A one-dimensional cluster ABCD with contact forces

The real line holds one particle A of mass 1, one particle B of mass 1, one particle C of mass 1 and one particle D of mass 9. H = Σpᵢ²/2mᵢ + Σgᵢⱼδ(xᵢ − xⱼ) over six pairs (ħ = 1), where g(AB) = −3, g(AC) = −1, g(AD) = −3, g(BC) = −2, g(BD) = −1 and g(CD) = 1. Is ABCD stable, and where is the bottom E of its spectrum?

Decimal bounds, including those on the margin of stability, are rounded outwards (lower ones down, upper ones up). Percentages come from the printed bounds.

A pair of reduced mass μ has the cusp exp(−κ|x|), with κ = −μg: κ(AB) = 3 × 1/2 = 3/2, κ(AC) = 1 × 1/2 = 1/2, κ(AD) = 3 × 9/10 = 27/10, κ(BC) = 2 × 1/2 = 1, κ(BD) = 1 × 9/10 = 9/10 and κ(CD) = −1 × 9/10 = −9/10. So AB is bound at −½ × 3/2 × 3 = −9/4, AC is bound at −½ × 1/2 × 1 = −1/4, AD is bound at −½ × 27/10 × 3 = −81/20, BC is bound at −½ × 1 × 2 = −1 and BD is bound at −½ × 9/10 × 1 = −9/20.

Hall–Post: the internal kinetic energy is the sum of the pairs' relative ones with weights (mᵢ + mⱼ)/12, and each weight divides that pair's energy. Dropping the CD repulsion leaves E ≥ −(9/4)/(1/6) − (1/4)/(1/6) − (81/20)/(5/6) − 1/(1/6) − (9/20)/(5/6) = −132/5 = −26.4000.

Barta: E is at least the least Hψ/ψ of any positive ψ. The product ψ of the six cusps cancels every δ, and decays in each gap at the rate a = Σκ of the pairs spanning it. With vᵢ = −∂ᵢ ln ψ/mᵢ, the twelve orderings up to reflection have
ordering | a | v | Hψ/ψ = −Σ½mv² | probability
ABCD | 47/10, 51/10, 27/10 | −47/10, −2/5, 12/5, 3/10 | −1441/100 | 0.0145
ABDC | 47/10, 51/10, 3/5 | −47/10, −2/5, 1/2, 3/5 | −1243/100 | 0.0653
ACBD | 47/10, 43/10, 27/10 | −47/10, 2/5, 8/5, 3/10 | −1281/100 | 0.0172
ACDB | 47/10, 43/10, 17/5 | −47/10, 2/5, 1/10, 17/5 | −339/20 | 0.0137
ADBC | 47/10, 2, 3/5 | −47/10, 3/10, 7/5, 3/5 | −1261/100 | 0.1665
ADCB | 47/10, 2, 17/5 | −47/10, 3/10, −7/5, 17/5 | −1821/100 | 0.0294
BACD | 17/5, 51/10, 27/10 | −17/5, −17/10, 12/5, 3/10 | −1051/100 | 0.0201
BADC | 17/5, 51/10, 3/5 | −17/5, −17/10, 1/2, 3/5 | −853/100 | 0.0903
BCAD | 17/5, 2, 27/10 | −17/5, 7/5, −7/10, 3/10 | −741/100 | 0.0512
BDAC | 17/5, 43/10, 3/5 | −17/5, −1/10, 37/10, 3/5 | −257/20 | 0.1071
CABD | 3/5, 43/10, 27/10 | −3/5, −37/10, 8/5, 3/10 | −871/100 | 0.1348
CBAD | 3/5, 2, 27/10 | −3/5, −7/5, −7/10, 3/10 | −181/100 | 0.2899
The least value, in ADCB, proves E ≥ −1821/100 = −18.2100. The probabilities go as 1/Πa, and averaging with their unrounded values gives E ≤ −8.5439.

The v need not be a gradient. Squaring ∂ᵢ + mᵢvᵢ proves E ≥ −max Σ½mv² whenever the separation speeds of two neighbours, before and after their exchange, add up to at least −2g: 6 for AB, 2 for AC, 6 for AD, 4 for BC, 2 for BD and −2 for CD. The optimum rounds to this, with v reversed and negated in mirror images.
ordering | v | Σ½mv²
ABCD | −3.82, −0.07, 2.39, 0.17 | 10.28475
ABDC | −4.3, −0.19, 0.43, 0.65 | 10.30635
ACBD | −4.22, −0.43, 1.11, 0.4 | 10.3327
ACDB | −3.57, 0.65, 0.02, 2.73 | 10.31195
ADBC | −3.93, 0.08, 1.46, 1.72 | 10.29625
ADCB | −3.48, 0.22, −1.15, 2.59 | 10.2883
BACD | −3.47, −1.22, 2.57, 0.23 | 10.30515
BADC | −3.74, −1.85, 0.52, 0.86 | 10.29165
BCAD | −3.8, 0.09, −1.7, 0.6 | 10.28905
BDAC | −2.66, −0.22, 3.41, 1.19 | 10.2777
CABD | −1.9, −3.69, 0.96, 0.52 | 10.29065
CBAD | −2.72, −2.61, −1.26, 0.73 | 10.2971
In ADBC, for instance, AD has 4.01 + 1.99 = 6 with DABC, DB has 1.38 + 0.62 = 2 with ABDC and BC has 0.26 + 3.74 = 4 with ADCB. Hence E ≥ −10.3327.

For an upper bound, let the rate in a gap depend freely on the two groups that it separates: a = 4.2 for A–BCD, 3.3 for B–ACD, 1.3 for C–ABD, 4.1 for D–ABC, 5.2 for AB–CD, 4.8 for AC–BD and 3.1 for AD–BC.
ordering | probability | v | Σ½mv² | contacts Σga
ABCD | 0.0289 | −4.2, −1, 1.1, 41/90 | 10.86 | −12.6 − 10.4 + 4.1 = −18.9
ABDC | 0.0910 | −4.2, −1, 13/30, 1.3 | 11.01 | −12.6 − 5.2 + 1.3 = −16.5
ACBD | 0.0313 | −4.2, −0.6, 0.7, 41/90 | 10.18 | −4.2 − 9.6 − 4.1 = −17.9
ACDB | 0.0388 | −4.2, −0.6, 1/6, 3.3 | 14.57 | −4.2 + 4.8 − 3.3 = −2.7
ADBC | 0.1527 | −4.2, 11/90, 1.8, 1.3 | 11.35 | −12.6 − 3.1 − 2.6 = −18.3
ADCB | 0.0602 | −4.2, 11/90, −0.2, 3.3 | 14.35 | −12.6 + 3.1 − 6.6 = −16.1
BACD | 0.0367 | −3.3, −1.9, 1.1, 41/90 | 8.789 | −9.9 − 5.2 + 4.1 = −11
BADC | 0.1159 | −3.3, −1.9, 13/30, 1.3 | 8.940 | −9.9 − 15.6 + 1.3 = −24.2
BCAD | 0.0616 | −3.3, 0.2, −1, 41/90 | 6.899 | −6.6 − 3.1 − 12.3 = −22
BDAC | 0.1255 | −3.3, −1/6, 3.5, 1.3 | 12.54 | −3.3 − 14.4 − 1.3 = −19
CABD | 0.1010 | −1.3, −3.5, 0.7, 41/90 | 8.149 | −1.3 − 14.4 − 4.1 = −19.8
CBAD | 0.1564 | −1.3, −1.8, −1, 41/90 | 3.899 | −2.6 − 9.3 − 12.3 = −24.2
The unrounded entries give E ≤ −9.6209, and sums of 3, 8 and 24 such functions give −9.7419, −9.8132 and −9.8691 (0.73 s).

Against E ≤ −9.8691, relative gaps are 168% for Hall–Post, 85% for Barta and 4.3% for the unrounded v, whose bound is −10.2945 (20 ms). Dropping the CD repulsion lowers that to −11.192. Uncertified, the optimum's multipliers (and the trial state) give probability 0.143 (0.150) to ADBC, 0.141 (0.137) to BDAC and 0.085 (0.127) to CBAD, the trial state's three likeliest orderings, while ⟨δ⟩ is 2.11 (2.02) for AB, 1.10 (1.02) for AC, 3.08 (3.03) for AD, 1.30 (1.19) for BC, 1.92 (1.99) for BD and 0.61 (0.84) for CD.

The same bound on the fragments gives thresholds of at least −8.6712 for C + ABD, −101/20 for AD + BC, at least −4.3004 for D + ABC, at least −4.1408 for B + ACD, −9/4 for AB + CD, at least −1.4509 for A + BCD and −7/10 for AC + BD. So ABCD is stable, by at least 1.1979, or about 12% of |E|.